The Neumann gap of a polyomino of 22 squares

· A · · · · ·
· B · · · · ·
· C D E F G ·
H I J K L M N
O P Q R S T ·
· U · V · · ·

With ∂ψ/∂n = 0 on the boundary of these 22 unit squares, the continuum −∇² has λ₁ = 0. Bound λ₂. Where does the comparison with a graph lose?

Bounds are rounded outwards (lower ones down, upper ones up). Widths come from the printed bounds.

Let m be the mean of ψ on a square. Over adjacent pairs, Σ(m − m′)² ≤ ∫|∇ψ|², and the variance within the squares is at most ∫|∇ψ|²/π². Adding the variances between and within them gives 1/λ₂ ≤ 1/a + 1/π², where a is the gap of the squares' graph Laplacian.

Dropping CI, DJ, FL, GM, OP, PQ, QR, RS and ST leaves a tree. Join every pair of squares by its path. By Cauchy–Schwarz, 22/a is at most the largest total length of the paths through one link.

link | smaller side | sizes | each side's summed distances to it | total length
EK | ABCDEFG | 7, 15 | 13, 33 | 7×15 + 15×13 + 7×33 = 531
JK | HIJOPQU | 7, 15 | 12, 34 | 7×15 + 15×12 + 7×34 = 523
IJ | HIOPU | 5, 17 | 6, 50 | 5×17 + 17×6 + 5×50 = 437
KL | LMNST | 5, 17 | 6, 42 | 5×17 + 17×6 + 5×42 = 397
DE | ABCD | 4, 18 | 6, 51 | 4×18 + 18×6 + 4×51 = 384
CD | ABC | 3, 19 | 3, 69 | 3×19 + 19×3 + 3×69 = 321
LM | MNT | 3, 19 | 2, 60 | 3×19 + 19×2 + 3×60 = 275
BC | AB | 2, 20 | 1, 88 | 2×20 + 20×1 + 2×88 = 236
HI | HO | 2, 20 | 1, 70 | 2×20 + 20×1 + 2×70 = 200
IP | PU | 2, 20 | 1, 70 | 2×20 + 20×1 + 2×70 = 200
EF | FG | 2, 20 | 1, 58 | 2×20 + 20×1 + 2×58 = 176
KR | RV | 2, 20 | 1, 50 | 2×20 + 20×1 + 2×50 = 160
AB | A | 1, 21 | 0, 108 | 21 + 108 = 129
HO | O | 1, 21 | 0, 90 | 21 + 90 = 111
PU | U | 1, 21 | 0, 90 | 21 + 90 = 111
MN | N | 1, 21 | 0, 80 | 21 + 80 = 101
MT | T | 1, 21 | 0, 80 | 21 + 80 = 101
FG | G | 1, 21 | 0, 78 | 21 + 78 = 99
RV | V | 1, 21 | 0, 70 | 21 + 70 = 91
LS | S | 1, 21 | 0, 64 | 21 + 64 = 85
JQ | Q | 1, 21 | 0, 60 | 21 + 60 = 81

So a ≥ 22/531 and λ₂ ≥ 0.0412. The full Laplacian has the diagonal (1, 2, 3, 3, 3, 3, 2, 2, 4, 4, 4, 4, 4, 1, 2, 4, 3, 4, 3, 2, 1, 1). With 0.191 taken off it, the pivots are 0.809, 0.573, 1.06, 1.87, 2.27, 2.37, 1.39, 1.81, 1.70, 1.52, 1.62, 1.79, 1.60, 0.183, −1.55, 18.5, 4.07, 3.70, 2.15, 0.338, 0.195, 0.067. Only O's is negative, so a > 0.191 and λ₂ ≥ 0.187. From above, try a bilinear ψ with these corner values:

  ·  24  24   ·   ·   ·   ·   ·
  ·  21  22   ·   ·   ·   ·   ·
  ·  16  12   1  −8 −14 −16   ·
 13  12   8   0  −8 −14 −18 −20
 13  11   6   0  −8 −14 −18 −20
 13  11   8  −3  −7 −14 −16   ·
  ·  10  11  −6  −5   ·   ·   ·

Summed from A to V, ∫|∇ψ|² = (40 + 376 + 192 + 588 + 436 + 216 + 64 + 16 + 136 + 304 + 384 + 216 + 96 + 24 + 24 + 106 + 460 + 238 + 256 + 64 + 28 + 40)/6 = 2152/3, ∫ψ² = (18652 + 11524 + 5280 + 1284 + 724 + 4464 + 8680 + 5410 + 3148 + 592 + 768 + 4464 + 9264 + 13008 + 5196 + 2968 + 496 + 844 + 4288 + 8680 + 3610 + 1006)/36 = 57175/18 and ∫ψ = 1/4. Without its mean, ψ gives λ₂ ≤ 0.226. On triangles of diameter h, Crouzeix–Raviart elements with Liu's correction, and conforming linear ones, give these lower and upper bounds:

h | edges | lower | upper | width/upper | time
1 | 146 | 0.200 | 0.226 | 12% | 10 ms
1/2 | 556 | 0.2071 | 0.2168 | 4.5% | 20 ms
1/4 | 2168 | 0.2099 | 0.2137 | 1.8% | 50 ms
1/8 | 8560 | 0.2110 | 0.2125 | 0.71% | 0.4 s (also bounding λ₃ to λ₆)

Test each step on an accurate normalized trial state, of energy 0.2117 (uncertified). Its Σ(m − m′)² is 0.191, which is 90% of that energy. Its means carry 98.3% of the norm, and their Rayleigh quotient on the graph is 0.194, against a ≈ 0.192. The largest jumps in m are 0.15 at DE, 0.13 at JK, 0.13 at QR and 0.13 at CD.